H in a slab of width 40, m = 2: a two-sided bound from Temple's inequality, and the terms that raise the lower bound

An electron moves at distance r from a nucleus of charge 1 fixed at the origin. A hard wall confines it to −20 ≤ z ≤ 20. E is the lowest level with angular momentum 2 about the z axis. In atomic units
  H = −∇²/2 + V, with V = −1/r.
The task is to bound E from both sides, without a basis set. Proved bounds are rounded outwards at each step, starting from unrounded values. The window and the final percentages come from the printed energies, and a number after “at most” is rounded up.

The configurations are |z| ≤ r with −20 ≤ z ≤ 20. The lowest state is unique and has no nodes beyond those that its symmetry forces, so it is χ times a function of r and z that is even in z, where χ = (x + iy)². As ∇²χ = 0, ∇²(χf) = χΔf, where Δf = ∇²f + 2∇χ·∇f/χ. Then
  |∇r|² = 1, |∇z|² = 1, ∇r·∇z = z/r, Δr = 6/r, Δz = 0.

Let E₁ be the next level among states of this form, or the start of their continuum if there is none. On these states (H − E)(H − E₁) ≥ 0, as no level lies between. For a trial state with mean ⟨H⟩ < E₁ and variance σ² = ⟨H²⟩ − ⟨H⟩², that gives
  ⟨H⟩ − σ²/(E₁ − ⟨H⟩) ≤ E ≤ ⟨H⟩ (Temple's inequality).
E₁ may be replaced by a proved lower bound that is still above ⟨H⟩, but not by a variational estimate, which is too high. So first bound E₁ from below.

Share the kinetic energy between K = −κ∇²/2 − 1/r and L = −η²∇²/2, with κ + η² = 1.
Take K first, without the wall. This is hydrogen-like, with levels −1/(2κn²), and among all states with this angular momentum about the axis there is one with n = 3 below those with n = 4. So its two lowest levels are at least K₀ = −1/(18κ) and K₁ = −1/(32κ).
Now take L. Motion along the walls is free, so the spectrum is continuous from its lowest point, and motion between them costs at least η²π²/3200, where π² > 9.86. So its two lowest levels are at least L₀ = 0.003081η² and L₁ = 0.003081η².
By Weyl's inequality, E₁ is at least K₁ + L₀ and at least K₀ + L₁. Scan η from 0 to 0.95 in steps of 0.05. Some of the results, including the best, are:
  η | K₁ + L₀ | K₀ + L₁
  0 | −0.0313 | −0.0556
  0.3 | −0.0341 | −0.0608
  0.6 | −0.0478 | −0.0857
  0.9 | −0.1620 | −0.2900
The best is η = 0, which proves E₁ ≥ −0.0313.

Another way is to use 1/r ≤ 1/ρ, where ρ is the distance from the axis. The motions along and across the axis then separate. Across it, there is a two-dimensional hydrogen-like atom, with levels −1/(2n²), and with this angular momentum the lowest two have n = 5/2 and 7/2, and are −2/25 and −2/49. Along it, the levels between the walls are at least j²π²/3200, and as π² > 9.86, those with j = 1 and 3 are at least 0.003081 and 0.02773. Exciting one or the other gives at least −0.0378 or −0.0523, which proves E₁ ≥ −0.0523.

The better of these is E₁ ≥ −0.0313. Now take ψ = χwP exp(−S), where w = 400 − z² vanishes on the wall. For any function g,
  H(χg exp(−S)) = χ(Wg + ∇S·∇g − Δg/2) exp(−S), with W = V + ΔS/2 − |∇S|²/2.
The variance is the mean square of Hψ/ψ − ⟨H⟩, the deviation of the local energy. Each round shows how much of it lies in a few regions, but chooses its term by scanning a fixed list of 12 terms for P and 2 for S. A constant in a denominator is tried at two values, and the better is used. Terms are ranked by the lower bound that they give. The best term, one of the next four, the one with the lowest ⟨H⟩ and a few drawn at random are shortlisted and optimized more thoroughly, and the best of them is kept. A large variational calculation, which is no part of the proof, is done first to set the regions and the constants, to measure gains and to judge when to stop.
The tables below are only computed. Those of the shortlists use unrounded values, and leave out near-ties with the best. For each state that is kept, P is optimized again after S is rounded, and ⟨H⟩ and σ² are enclosed by quadrature with rigorous error bounds.

Start with S = 0.33r and P = 1.
Then ⟨H⟩ ≈ −0.0553243 and σ² ≤ 1.08×10⁻⁵. Temple's correction is at most 1.08×10⁻⁵/0.0240 ≤ 4.50×10⁻⁴, which proves −0.055775 ≤ E ≤ −0.055324.

Round 1. Of four regions, which may overlap, those with the most variance are:
  region | probability | share of σ² | mean deviation there
  r > 16 | 8% | 29% | −0.0008
  |z| < 0.37 | 8% | 4% | 0.0020
  |z| > 7.3 | 6% | 63% | −0.009
With all the parameters optimized again for each shortlisted term:
  term | its coefficient | ⟨H⟩ | σ² | lower bound
  1/(20 + r + z) + 1/(20 + r − z) in P | −26 | −0.05545768 | 2.82×10⁻⁶ | −0.0555745
  z² in S | −0.0027 | −0.05552678 | 7.42×10⁻⁷ | −0.0555574
  r in P | no gain (meaning under about 1% of what is left to gain)
  1/(20 + r) in P | no gain
  rz² in P | 0.00020 | −0.05550675 | 2.42×10⁻⁶ | −0.0556069
  r² in P | 0.00038 | −0.05532643 | 1.07×10⁻⁵ | −0.055770
Keep z² in S. Rounded, S = 0.334r − 0.0027z² and P = 1.
Then ⟨H⟩ ≈ −0.05552690 and σ² ≤ 7.40×10⁻⁷. Temple's correction is at most 7.40×10⁻⁷/0.0242 ≤ 3.06×10⁻⁵, which proves −0.0555576 ≤ E ≤ −0.0555269.

Round 2. Of four regions, which may overlap, those with the most variance are:
  region | probability | share of σ² | mean deviation there
  r > 16 | 9% | 86% | −0.0003
  |z| < 0.37 | 8% | 1% | −0.00018
  |z| > 7.3 | 8% | 93% | −0.0004
With all the parameters optimized again for each shortlisted term:
  term | its coefficient | ⟨H⟩ | σ² | lower bound
  1/(300 + r²) in P | no gain
  z²/r in P | −0.0028 | −0.05552868 | 6.62×10⁻⁷ | −0.0555560
  z⁴ in P | 0.0000047 | −0.05553345 | 1.52×10⁻⁷ | −0.0555397
Keep z⁴ in P. Rounded, S = 0.333r − 0.0024z² and P = 1 + 0.000005z⁴.
Then ⟨H⟩ ≈ −0.055533208 and σ² ≤ 1.60×10⁻⁷. Temple's correction is at most 1.60×10⁻⁷/0.0242 ≤ 6.62×10⁻⁶, which proves −0.05553983 ≤ E ≤ −0.05553320.

Round 3. Of four regions, which may overlap, those with the most variance are:
  region | probability | share of σ² | mean deviation there
  r < 5.5 | 8% | 1% | −0.00011
  r > 16 | 9% | 88% | 0.0002
  |z| > 7.3 | 9% | 94% | 0.0004
With all the parameters optimized again for each shortlisted term:
  term | its coefficient | ⟨H⟩ | σ² | lower bound
  rz² in P | −0.000031 | −0.055533700 | 1.17×10⁻⁷ | −0.05553853
  1/(20 + r) in P | no gain
  r² in P | −0.000080 | −0.055533315 | 1.53×10⁻⁷ | −0.05553963
  z² in P | −0.0019 | −0.055533964 | 4.20×10⁻⁸ | −0.05553570
Keep z² in P. Rounded, S = 0.3333r − 0.0044z² and P = 1 + 0.0000042z⁴ − 0.0019z².
Then ⟨H⟩ ≈ −0.055533953 and σ² ≤ 4.25×10⁻⁸. Temple's correction is at most 4.25×10⁻⁸/0.0242 ≤ 1.76×10⁻⁶, which proves −0.05553572 ≤ E ≤ −0.05553395.

Round 4. Of four regions, which may overlap, those with the most variance are:
  region | probability | share of σ² | mean deviation there
  r < 5.5 | 8% | under 0.5% | −0.000025
  r > 16 | 9% | 95% | 0.00007
  |z| > 7.3 | 8% | 99% | −0.00001
With all the parameters optimized again for each shortlisted term:
  term | its coefficient | ⟨H⟩ | σ² | lower bound
  r² in S | 0.000033 | −0.055533975 | 4.13×10⁻⁸ | −0.05553568
  1/(20 + r) in P | no gain
  r in P | no gain
  r² in P | −0.000031 | −0.055533984 | 4.11×10⁻⁸ | −0.05553568
  r²z² in P | −0.00000057 | −0.055534063 | 2.83×10⁻⁸ | −0.05553523
Keep r²z² in P. Rounded, S = 0.3335r − 0.0045z² and P = 1 + 0.0000048z⁴ − 0.00195z² − 0.0000006r²z².
Then ⟨H⟩ ≈ −0.055533970 and σ² ≤ 3.11×10⁻⁸. Temple's correction is at most 3.11×10⁻⁸/0.0242 ≤ 1.29×10⁻⁶, which proves −0.05553526 ≤ E ≤ −0.05553396.

Round 5. Of four regions, which may overlap, those with the most variance are:
  region | probability | share of σ² | mean deviation there
  r < 5.5 | 8% | 1% | 0.000034
  r > 16 | 9% | 91% | −0.00013
  |z| > 7.3 | 8% | 93% | −0.00022
With all the parameters optimized again for each shortlisted term:
  term | its coefficient | ⟨H⟩ | σ² | lower bound
  r² in P | 0.000046 | −0.055534031 | 2.84×10⁻⁸ | −0.05553520
  rz² in P | 0.000034 | −0.055534140 | 1.96×10⁻⁸ | −0.05553495
  1/(20 + r) in P | −0.59 | −0.055533912 | 3.15×10⁻⁸ | −0.05553521
  1/(300 + r²) in P | no gain
  r in P | 0.012 | −0.055533796 | 2.51×10⁻⁸ | −0.05553483
  z²/r in P | −0.00075 | −0.055534090 | 2.59×10⁻⁸ | −0.05553516
Keep r in P, although rz² in P gives a lower ⟨H⟩. Rounded, S = 0.345r − 0.005z² and P = 1 + 0.0000062z⁴ − 0.00266z² − 0.0000012r²z² + 0.012r.
Then ⟨H⟩ ≈ −0.055533739 and σ² ≤ 2.69×10⁻⁸. Temple's correction is at most 2.69×10⁻⁸/0.0242 ≤ 1.12×10⁻⁶, which proves −0.05553486 ≤ E ≤ −0.05553373.
In one more round, the best term closes less than a fifth of the gap from the last table's best bound to the large calculation's E, so stop here.

The best of these bounds are −0.05553486 ≤ E ≤ −0.05553396. The window is 9.0×10⁻⁷ wide. The large variational calculation gives E ≈ −0.055534262 and E₁ ≤ −0.0301 (computed). So 66% of the window lies below E, and a better bound on E₁ could cut Temple's correction by at most 5%.